A rotor, row by row in Fourier space

(a) A particle on a ring has H = p² + V on 2π-periodic functions, with p = −i d/dθ and V = −cos θ + (1/2) cos 2θ. Enclose its lowest energy E₀.
(b) As in (a), with V = −cos θ + cos 2θ.
(c) As in (a), with V = −cos θ + 2 cos 2θ.

Bounds are rounded outwards (lower ones down, upper ones up). Gaps and percentages come from the rounded numbers as printed.

(a) On e^(inθ), H has the diagonal dₙ = n², with −1/2 at distance 1 and 1/4 at distance 2. For weights wₙ > 0, 2|ab| ≤ ta² + b²/t with t = wₘ/wₙ on each link shows that H ≥ E if (dₙ − E)wₙ ≥ Σ|Hₙₘ|wₘ, summed over m ≠ n, in every row. Start from w = 1 and raise the weights to the least integers that work.

For E = −3/5 the weights are 3, 6, 3 at n = −1, …, 1, and by symmetry half the rows suffice:
  n = 0: (3/5)·6 = 18/5 ≥ (1/2)(3 + 3) + (1/4)(1 + 1) = 7/2
  n = 1: (8/5)·3 = 24/5 ≥ (1/2)(6 + 1) + (1/4)(3 + 1) = 9/2
Further out w = 1, the left side is at least 23/5 and the right at most 15/4. So E₀ ≥ −3/5 = −0.6.

For E = −51/100 the weights are 6, 23, 51, 23, 6 at n = −2, …, 2, and by symmetry half the rows suffice:
  n = 0: (51/100)·51 = 2601/100 ≥ (1/2)(23 + 23) + (1/4)(6 + 6) = 26
  n = 1: (151/100)·23 = 3473/100 ≥ (1/2)(51 + 6) + (1/4)(23 + 1) = 69/2
  n = 2: (451/100)·6 = 1353/50 ≥ (1/2)(23 + 1) + (1/4)(51 + 1) = 25
Further out w = 1, the left side is at least 951/100 and the right at most 19/2. So E₀ ≥ −51/100 = −0.51.

The amplitudes −1, 8, 25, 8, −1 from n = −2 give E₀ ≤ [4 + 64 + 64 + 4 − (−8 + 200 + 200 − 8) + (1/2)(−25 + 64 − 25)]/(1 + 64 + 625 + 64 + 1) = −241/755 < −0.319.

So −0.510 ≤ E₀ ≤ −0.319, a gap of 45% of the zero-point energy (0.427). Numerically (uncertified) E₀ ≈ −0.3235. On the same scale the lower bounds −0.600 and −0.510 miss it by 65% and 44%, and the upper by 1.1%. Weights ignore the links' signs, and so can't pass about −0.500, the numerical level with every link made negative.

(b) On e^(inθ), H has the diagonal dₙ = n², with −1/2 at distance 1 and 1/2 at distance 2.

For E = −3/4 the weights are 2, 6, 11, 6, 2 at n = −2, …, 2, and by symmetry half the rows suffice:
  n = 0: (3/4)·11 = 33/4 ≥ (1/2)(6 + 6) + (1/2)(2 + 2) = 8
  n = 1: (7/4)·6 = 21/2 ≥ (1/2)(11 + 2) + (1/2)(6 + 1) = 10
  n = 2: (19/4)·2 = 19/2 ≥ (1/2)(6 + 1) + (1/2)(11 + 1) = 19/2
Further out w = 1, the left side is at least 39/4 and the right at most 5. So E₀ ≥ −3/4 = −0.75.

For E = −7/10 the weights are 4, 12, 23, 12, 4 at n = −2, …, 2, and by symmetry half the rows suffice:
  n = 0: (7/10)·23 = 161/10 ≥ (1/2)(12 + 12) + (1/2)(4 + 4) = 16
  n = 1: (17/10)·12 = 102/5 ≥ (1/2)(23 + 4) + (1/2)(12 + 1) = 20
  n = 2: (47/10)·4 = 94/5 ≥ (1/2)(12 + 1) + (1/2)(23 + 1) = 37/2
Further out w = 1, the left side is at least 97/10 and the right at most 9. So E₀ ≥ −7/10 = −0.7.

The amplitudes −1, 3, 11, 3, −1 from n = −2 give E₀ ≤ [4 + 9 + 9 + 4 − (−3 + 33 + 33 − 3) + (−11 + 9 − 11)]/(1 + 9 + 121 + 9 + 1) = −1/3 < −0.333.

So −0.700 ≤ E₀ ≤ −0.333, a gap of 47% of the zero-point energy (0.784). Numerically (uncertified) E₀ ≈ −0.3409. On the same scale the lower bounds −0.750 and −0.700 miss it by 52% and 46%, and the upper by 1.0%. Weights ignore the links' signs, and so can't pass about −0.676, the numerical level with every link made negative.

(c) On e^(inθ), H has the diagonal dₙ = n², with −1/2 at distance 1 and 1 at distance 2.

For E = −3/2 the weights are 2, 3, 2 at n = −1, …, 1, and by symmetry half the rows suffice:
  n = 0: (3/2)·3 = 9/2 ≥ (1/2)(2 + 2) + (1 + 1) = 4
  n = 1: (5/2)·2 = 5 ≥ (1/2)(3 + 1) + (2 + 1) = 5
Further out w = 1, the left side is at least 11/2 and the right at most 11/2. So E₀ ≥ −3/2 = −1.5.

For E = −6/5 the weights are 2, 6, 13, 21, 13, 6, 2 at n = −3, …, 3, and by symmetry half the rows suffice:
  n = 0: (6/5)·21 = 126/5 ≥ (1/2)(13 + 13) + (6 + 6) = 25
  n = 1: (11/5)·13 = 143/5 ≥ (1/2)(21 + 6) + (13 + 2) = 57/2
  n = 2: (26/5)·6 = 156/5 ≥ (1/2)(13 + 2) + (21 + 1) = 59/2
  n = 3: (51/5)·2 = 102/5 ≥ (1/2)(6 + 1) + (13 + 1) = 35/2
Further out w = 1, the left side is at least 86/5 and the right at most 17/2. So E₀ ≥ −6/5 = −1.2.

The amplitudes −1, −5, 4, 22, 4, −5, −1 from n = −3 give E₀ ≤ [9 + 100 + 16 + 16 + 100 + 9 − (5 − 20 + 88 + 88 − 20 + 5) + 2(−4 − 110 + 16 − 110 − 4)]/(1 + 25 + 16 + 484 + 16 + 25 + 1) = −40/71 < −0.563.

So −1.200 ≤ E₀ ≤ −0.563, a gap of 43% of the zero-point energy (1.49). Numerically (uncertified) E₀ ≈ −0.5768. On the same scale the lower bounds −1.500 and −1.200 miss it by 62% and 42%, and the upper by 0.93%. Weights ignore the links' signs, and so can't pass about −1.147, the numerical level with every link made negative.